Band bottom of an orthorhombic array of quantum dots with space group Pbam

A particle in the infinite continuum has H = −∇²/(4π²) + V. The cell is spanned by perpendicular vectors of lengths 1, 1.25 and 1.5. With centres in fractional coordinates, V = −3 in balls of radius 0.12 centred at (1/4, 1/8, 0), (1/4, 5/8, 0), (3/4, 3/8, 0) and (3/4, 7/8, 0); V = −6 in balls of radius 0.25 centred at (0, 0, 1/2) and (1/2, 1/2, 1/2); and V = 0 elsewhere. Bound its least energy E₀.

Bounds are rounded outwards (lower ones down, upper ones up), and each term in a sum's upper bound is rounded up. Percentage widths come from the printed numbers.

The balls fill f = 4×(4π/3)×0.12³/1.875 ≈ 0.01544 and 2×(4π/3)×0.25³/1.875 ≈ 0.06981 of the cell. So ⟨V⟩ ≈ −0.4652, its variance is σ² ≈ 2.436, and −6 ≤ E₀ ≤ −0.46. Wave vectors are listed in the reciprocal basis, so exp(2πi G·r) is periodic for integers G = (h, j, l), and |G|² = h² + 0.64j² + (4/9)l². The ground state is periodic, and every wave but the constant has kinetic energy t = |G|² ≥ 4/9. Temple's bound fails, since 4/9 − 6 doesn't exceed ⟨V⟩. Capping all those t at 4/9 lowers H to 4/9 + V minus 4/9 times the projector on the constant. So E is a lower bound if 4/9 + V − E is positive, with harmonic mean at least 4/9. At E = −5.59 that mean is 1/(0.01544/(4/9 + 2.59) + 0.06981/(4/9 − 0.41) + 0.91475/(4/9 + 5.59)) ≈ 0.458.

The Fourier coefficients are V(G) = Σ V f F S, where F = 3(sin x − x cos x)/x³ at x = 2π|G| × radius, and S is the mean of exp(−2πi G·r) over the centres. Let w sum |V(G)|² over a set of equivalent G, so that by Parseval the w total σ². Among the first shells, it vanishes for (0, 1, 0), (1, 0, 0), (0, 1, 1) and (1, 0, 1). Off the constant, H ≥ t − 6, so by the Schur complement any E below −50/9 with Σ w/(t − 6 − E) ≤ ⟨V⟩ − E is a lower bound. Try E = −5.62, with F and w calculated from unrounded values:

G | count | t | x | F | S | w | w/(t − 0.38) ≤
(0, 0, 1) | 2 | 4/9 | 0.50, 1.05 | 0.975, 0.895 | 1, −1 | 0.2172 | 3.371
(1, 1, 0) | 4 | 1.64 | 0.97, 2.01 | 0.910, 0.650 | 0, 1 | 0.2962 | 0.236
(0, 0, 2) | 2 | 16/9 | 1.01, 2.09 | 0.903, 0.625 | 1, 1 | 0.1842 | 0.132
(1, 1, 1) | 8 | 469/225 | 1.09, 2.27 | 0.886, 0.572 | 0, −1 | 0.4587 | 0.270

The remaining 1.2797, or 53% of σ², has t ≥ 544/225 and adds at most 0.628. The total, 4.637, is under ⟨V⟩ − E ≥ 5.154, so E₀ ≥ −5.62, which is worse than −5.59.

Now keep all waves below t = Λ, and write [g] for a function's matrix in them. Schur's bound subtracts ([V²] − [V]²)/(Λ − 6 − E) from [V]. Capping the kinetic energy at Λ replaces [V] by [1/(Λ + V − E)]⁻¹ − Λ + E, since a positive g is at least [1/g]⁻¹. Either way, E is a lower bound if t plus that matrix has no eigenvalue below E.

waves | Λ | Ritz (upper) | Schur | capped | width/(⟨V⟩ − E₀) | time
1 | 4/9 | −0.46 | −6.00 | −5.59 | 166% | 7 ms
15 | 1.64 | −1.86 | −6.36 | −4.67 | 91% | 10 ms
51 | 3.56 | −2.91 | −5.33 | −4.01 | 36% | 17 ms
151 | 7.20 | −3.46 | −3.94 | −3.73 | 8.7% | 52 ms
405 | 13.8 | −3.535 | −3.665 | −3.633 | 3.2% | 0.4 s
961 | 25.3 | −3.563 | −3.603 | −3.598 | 1.1% | 3.0 s

So −3.598 ≤ E₀ ≤ −3.563. The table's percentages take ⟨V⟩ − E₀ as 3.0978. From 151 waves on, the width falls about as Λ^−1.6. The Ritz state has kinetic energy 1.8, and 2.5×10⁻⁵% and 89% of its weight in the two sets of balls, which fill 1.5% and 7.0%.

Second-order perturbation theory has Σw/t ≈ 0.489 + 0.181 + 0.104 + 0.220, plus at most 0.530. Its energy, in [−1.99, −1.45], is provably too high.

At other strengths:

V scaled by | ⟨V⟩ | capped, one wave | E₀ from 405 waves
−1 | 0.47 | 0.03 | [0.147, 0.156]
0.25 | −0.12 | −1.10 | [−0.279, −0.271]
1 | −0.47 | −5.59 | [−3.633, −3.535]
4 | −1.86 | −23.59 | [−21.11, −20.73]